Bounds on the magnetization curve of the spin-1/2 Heisenberg antiferromagnet on the stacked breathing kagome lattice, J = (1, 3/4, 1/3)

Spins 1/2 sit on the infinite stacked breathing kagome lattice (identical layers directly above each other). Its 3D cell has three sites (A1 to A3), and A2(1,−1,0) is A2 shifted by (1,−1,0) cells. Each cell's nine bonds form three symmetry classes:
class 1, J₁ = 1: A1–A2, A1–A3, A2–A3 (in a layer, making triangles)
class 2, J₂ = 3/4: A1–A2(1,−1,0), A1–A3(0,−1,0), A2–A3(−1,0,0) (in a layer, making triangles)
class 3, J₃ = 1/3: A1–A1(0,0,1), A2–A2(0,0,1), A3–A3(0,0,1) (between layers, making chains)
H = Σ J Sᵢ·Sⱼ − h Σ Sᶻᵢ counts each bond once, with ħ = 1. Bound the ground-state energy per site e at every h ≥ 0, and the field h* at which all spins become polarized.

Decimal bounds and ranges are rounded outwards (lower ends down, upper ends up). Gaps and the trial energy's size come from the rounded bounds.

Let c₁, c₂, c₃ be the mean of ⟨S·S⟩ over each class, and m that of ⟨Sᶻ⟩. Then e = c₁ + (3/4)c₂ + (1/3)c₃ − hm. A piece with total spin T has Tᶻ ≤ T, so any rising line under its levels, plotted against T, is an operator inequality in Tᶻ. Averaged over the piece's symmetry copies, it holds for these means in any state. S₁, S₂, … are a piece's spins as listed, and a sum of spins shares its letter with its quantum number.

The bond A1–A2 has levels −3/4, 1/4 at T = 0, 1, so c₁ ≥ max[−3/4, 2m − 3/4].
The bond A1–A2(1,−1,0) likewise gives c₂ ≥ max[−3/4, 2m − 3/4].
The bond A1–A1(0,0,1) likewise gives c₃ ≥ max[−3/4, 2m − 3/4].
(a) On the triangle {A1, A2, A3}, T = S₁+S₂+S₃ gives S₁·S₂ + S₁·S₃ + S₂·S₃ = (1/2)T(T+1) − 9/8. Its lowest level for each T is −3/4, 3/4 at T = 1/2, 3/2, and Tᶻ averages to 3m. So
  3c₁ ≥ max[−3/4, (9/2)m − 3/2].
(b) The triangle {A1, A3(0,−1,0), A2(1,−1,0)} has the levels of (a), and Tᶻ averages to 3m. So
  3c₂ ≥ max[−3/4, (9/2)m − 3/2].

Minimizing e under these, with c₁ ≤ 1/4, c₂ ≤ 1/4, c₃ ≤ 1/4 and |m| ≤ 1/2, gives a broken line:
h | optimal c₁, c₂, c₃ | optimal m | e ≥
0 to 2/3 | −1/4, −1/4, −3/4 | 0 | −11/16
2/3 to 79/24 | −1/4, −1/4, −5/12 | 1/6 | −83/144 − (1/6)h
above 79/24 | 1/4, 1/4, 1/4 | 1/2 | 25/48 − (1/2)h
As e is concave in h, and its slope is at least −1/2, only the corners need proof, each by a positive combination of the inequalities:
  h = 0: e = (1/3)c₃ + c₁ + (3/4)c₂ ≥ −1/4 − 1/4 − 3/16 = −11/16
  h = 2/3: e = (1/3)(c₃ − 2m) + c₁ + (3/4)c₂ ≥ −1/4 − 1/4 − 3/16 = −11/16
  h = 79/24: e = (1/3)(c₃ − 2m) + (1/2)(2c₁ − 3m) + (3/8)(2c₂ − 3m) ≥ −1/4 − 1/2 − 3/8 = −9/8

Trial states give upper bounds. In the cone state the spins have azimuth 0° at A1, 120° at A2, 240° at A3, advancing by 0°, 0° and 180° per cell along the axes, and one polar angle θ. So e ≤ −(29/96) sin²θ + (25/48) cos²θ − (1/2)h cos θ, which is least at cos θ = (24/79)h, up to 1.
State 1 has each class-1 triangle at its lowest level with T = Tᶻ = 1/2, shared equally by its sites: c₁ = −1/4, c₂ = 1/36, c₃ = 1/36 and m = 1/6, so e ≤ −95/432 − (1/6)h.
State 2 has all spins up: c₁ = 1/4, c₂ = 1/4, c₃ = 1/4 and m = 1/2, so e ≤ 25/48 − (1/2)h.

The pieces are added one at a time below. Gaps are relative to 0.302, the size of the trial energy at h = 0. The last column is what the inequalities allow once e is at most the trial energy, before that is rounded.
h | e ≥ from bonds | with (a) | with (b) | e ≤ | gap | m over its saturated value
0 | −1.563 | −1.063 | −0.688 | −0.302 (cone) | 128% | ≤ 0.50
0.5 | −1.563 | −1.063 | −0.688 | −0.321 (cone) | 122% | ≤ 0.58
1 | −1.563 | −1.063 | −0.744 | −0.386 (state 1) | 119% | ≤ 0.65
1.5 | −1.563 | −1.063 | −0.827 | −0.472 (cone) | 118% | ≤ 0.73
2 | −1.563 | −1.063 | −0.910 | −0.605 (cone) | 101% | ≤ 0.81
2.5 | −1.563 | −1.119 | −0.994 | −0.776 (cone) | 72% | 0.09 to 0.88
3 | −1.563 | −1.202 | −1.077 | −0.985 (cone) | 30% | 0.25 to 0.96

Above h = 79/24 the lower bound equals the polarized state's energy, so h* ≤ 79/24 < 3.292. The cone is lower than that state up to h = 79/24. So h* = 79/24 exactly.